A local average in the repulsive lattice gas on a three-dimensional net with coordination 5 and 6

The infinite net has sites A, B, C and D in each cell (x,y,z). The bonds are A–B, A–B(−1,1,0), A–C, A–C(0,0,−1), A–D(−1,0,0), A–D(−1,0,−1), B–C(0,−1,0), B–D, B–D(0,0,−1), C–D, C–D(−1,1,0) and their translates, where a bare letter means cell 0. Each site holds n = 0 or 1 particles. The Boltzmann weight has a factor (1/2)^(nᵢnⱼ) for each bond and 8^nᵢ for each site. Bound ⟨nᵢ⟩ on site B, averaged over the lattice's symmetries, in any periodic Gibbs state.

Bounds are rounded outwards (lower ones down, upper ones up), and the gaps between them come from the printed numbers.

Averaging over lattice symmetries keeps a state Gibbs. In a Gibbs state any finite set of free sites has Boltzmann probabilities given its boundary (the Dobrushin–Lanford–Ruelle equations), but the boundary's distribution is unknown. So any quantity's average lies between its least and greatest conditional mean, and terms that average to zero by symmetry may be added to it first. The tables give these conditional means, with one boundary state for each distinct row of means, and in each ⟨X⟩ is the wanted average.

Let site 0 = B be free, with the boundary 1 = A, 2 = A(1,−1,0), 3 = C(0,−1,0), 4 = D, 5 = D(0,0,−1). Take X = n₀ and Y = n₃. By symmetry ⟨X⟩ = ⟨Y⟩.
boundary | odds 0:1 | X | Y | X − (1/8)(X − Y) | X − (1/10)(X − Y)
00000 | 1:8 | 8/9 | 0 | 0.778 | 0.800
00001 | 1:4 | 4/5 | 0 | 0.700 | 0.720
00011 | 1:2 | 2/3 | 0 | 0.583 | 0.600
00100 | 1:4 | 4/5 | 1 | 0.825 | 41/50
00101 | 1:2 | 2/3 | 1 | 0.708 | 0.700
00111 | 1:1 | 1/2 | 1 | 0.563 | 0.550
01011 | 1:1 | 1/2 | 0 | 0.438 | 0.450
01111 | 2:1 | 1/3 | 1 | 0.417 | 0.400
11011 | 2:1 | 1/3 | 0 | 7/24 | 0.300
11111 | 4:1 | 1/5 | 1 | 0.300 | 0.280
X − (1/8)(X − Y) is least at 11011, so ⟨X⟩ ≥ 7/24. X − (1/10)(X − Y) is greatest at 00100, so ⟨X⟩ ≤ 41/50.

Using every such identity gives a linear program for the boundary states' probabilities. Each row below adds one set of free sites, which replaces any that it contains. Gaps are relative to |⟨nᵢ⟩|, which is 0.581 at the last row's midpoint.
region added | unknowns | ⟨nᵢ⟩ ≥ | ⟨nᵢ⟩ ≤ | gap | time
each single site | 72 | 0.533 | 0.612 | 14% | 0.03 s
C(0,−1,0), B | 136 | 0.546 | 0.607 | 10% | 0.02 s
C(0,0,−1), A | 408 | 0.558 | 0.600 | 7.2% | 0.06 s
A, C | 728 | 0.564 | 0.597 | 5.7% | 0.2 s

In row 3, the range is [0.217, 0.879] from one region and its own symmetries alone, [0.544, 0.604] with identities between single sites and [0.552, 0.602] with those between pairs. With the weight (1/2)^(nᵢnⱼ) changed to w^(nᵢnⱼ), row 3 gives [0.322, 0.548] at w = 1/5, [0.430, 0.559] at w = 1/3, [0.675, 0.689] at w = 2/3 and [0.771, 0.776] at w = 4/5.